An exciton in an anisotropic sheet

The reduced masses along x and y are 1 and 3. In effective atomic units H = ½p_x² + (1/6)p_y² − 1/r. Enclose E, the second level with even parity under x → −x and even parity under y → −y, in the 2D continuum.

Bounds are rounded outwards (lower ones down, upper ones up), and each ε up to which W ≥ 0 is proved is rounded down. Gaps and percentages come from the printed numbers.

Lowering every inverse mass to 1/3 leaves a Coulomb level with n = 3/2, so E ≥ −1/(2·(1/3)·1.5²) ≥ −0.6667.

To prove E ≥ ε, show that H − ε has at most one negative eigenvalue. For a share t of the kinetic energy, write H − ε = [t(p² + λ²)/2 − 1/r] + W. The bracket is diagonal in the Sturmians, which are Coulomb functions with the common exponent λ and ⟨1/r⟩ = 1. Its entries are tλn − 1, with n = radial nodes + |m| + ½, so only the first few are negative. W is a sum of squares ‖Xψ‖². Projecting each Xψ on a few Sturmians can only lower it, and leaves a finite matrix (Bazley–Fox).

Take t = 0.33, λ = 1.8 and ε = −0.5347, so that W = 0.335p_x² + (1/600)p_y² + 0.0001. Drop the last term, which is positive. Let c₁ to c₆ be ψ's coefficients on (n, abs(m)) = (1/2, 0), (3/2, 0), (5/2, 0), (5/2, 2), (7/2, 0), (7/2, 2). The bracket is nonnegative on all others, and on these it gives
  −0.703c₁² − 0.109c₂² + 0.485c₃² + 0.485c₄² + 1.079c₅² + 1.079c₆².
Projected on n ≤ 5/2, the term in p_x² adds
  0.1256(c₁ + (3/5)c₂ − c₃ − √3 c₄ − (3/5)c₅ − (√15/5)c₆)²
  + 0.1809(c₂ − c₅ − (√15/3)c₆)².
The term in p_y² adds
  6.250e-4(c₁ + (3/5)c₂ − c₃ + √3 c₄ − (3/5)c₅ + (√15/5)c₆)²
  + 9.000e-4(c₂ − c₅ + (√15/3)c₆)².
The sum has the diagonal −0.577, 0.118, 0.611, 0.864, 1.31, 1.46. Eliminating c₆ down to c₁ gives the pivots 1.46, 1.25, 0.837, 0.554, 0.028, −0.666. With only one negative pivot, E ≥ −0.5347.

Now every square is projected on n ≤ N + 1 and abs(m) ≤ max abs(m) + 1. The upper bound is Rayleigh–Ritz's on n ≤ N, with its own λ, and both are checked in interval arithmetic.
N | max abs(m) | functions | λ | t | lower | upper | gap/binding | seconds, given λ
3/2 | 1 | 2 | 1.7 | 0.33 | −0.52 | −0.333 | 0.47 | 0.04
5/2 | 2 | 4 | 1.7 | 0.33 | −0.484 | −0.353 | 0.33 | 0.04
9/2 | 4 | 9 | 1.7 | 0.3 | −0.444 | −0.389 | 0.14 | 0.04
13/2 | 6 | 16 | 1.5 | 0.33 | −0.423 | −0.3960 | 0.068 | 0.04
19/2 | 9 | 30 | 1.5 | 0.33 | −0.411 | −0.3986 | 0.031 | 0.04
27/2 | 10 | 54 | 1.5 | 0.33 | −0.4053 | −0.39917 | 0.015 | 0.05
39/2 | 12 | 98 | 1.5 | 0.33 | −0.4023 | −0.39938 | 0.0073 | 0.06
55/2 | 15 | 168 | 1.5 | 0.33 | −0.4010 | −0.39943 | 0.0039 | 0.1
79/2 | 19 | 310 | 1.5 | 0.33 | −0.40018 | −0.39945 | 0.0018 | 0.2
111/2 | 24 | 572 | 1.5 | 0.33 | −0.39983 | −0.39945 | 9.5e-4 | 0.7
The binding energy obeys 0.39945 ≤ −E ≤ 0.39983, and relative gaps use its lower end. The earlier lower bounds fall short of the best upper one by 67% (heaviest mass) and 34% (the worked projection).

At N = 79/2 and ε = −0.40018, W = 0.335p_x² + (1/600)p_y² + 0.02893. Without the term in p_x², the bound is −0.68; without p_y², the bound is −0.4025.

Keeping only the lowest angular momenta, at N = 79/2 and the same λ, with t searched afresh:
max abs(m) | its weight in ψ at N = 111/2 (uncertified) | lower | upper
0 | 0.9561 | −0.431 | −0.333
2 | 0.0407 | −0.4026 | −0.3924
4 | 0.0029 | −0.40035 | −0.39887
6 | 2.0e-4 | −0.40019 | −0.39941
8 | 1.3e-5 | −0.40018 | −0.39945

At N = 79/2 and λ = 1.5, a small t leaves more Sturmians with tλn < 1, and a large t makes W ≥ 0 fail sooner:
t | 1/(tλ) | W ≥ 0 is proved up to ε = | lower
0.03 | 22.2 | −0.0338 | −1.7
0.08 | 8.33 | −0.0900 | −0.4076
0.2 | 3.33 | −0.2250 | −0.4014
0.33 | 2.02 | −0.3713 | −0.40018

The best Ritz function's moments (uncertified) are ⟨1/r⟩ ≈ 0.799, ⟨x²⟩ ≈ 2.52, ⟨y²⟩ ≈ 2.04, ⟨p_x²⟩ ≈ 0.352 and ⟨p_y²⟩ ≈ 1.34.

Other levels, bounded the same way:
sector | level | lower | upper | level − E ≥ | ≤
even in x, odd in y | 1 | −0.48748 | −0.48746 | −0.08803 | −0.08763
odd in x, even in y | 1 | −0.28230 | −0.28229 | 0.11715 | 0.11754
odd in x, odd in y | 1 | −0.13093 | −0.13092 | 0.26852 | 0.26891
even in x, even in y | 1 | −3.3644 | −3.3629 | −2.9650 | −2.9630

Varying the mass along y:
mass along y | binding at least | at most
0.9 | 0.21089 | 0.21093
2.1 | 0.32789 | 0.32818
3 | 0.39945 | 0.39983
4.2 | 0.48292 | 0.48366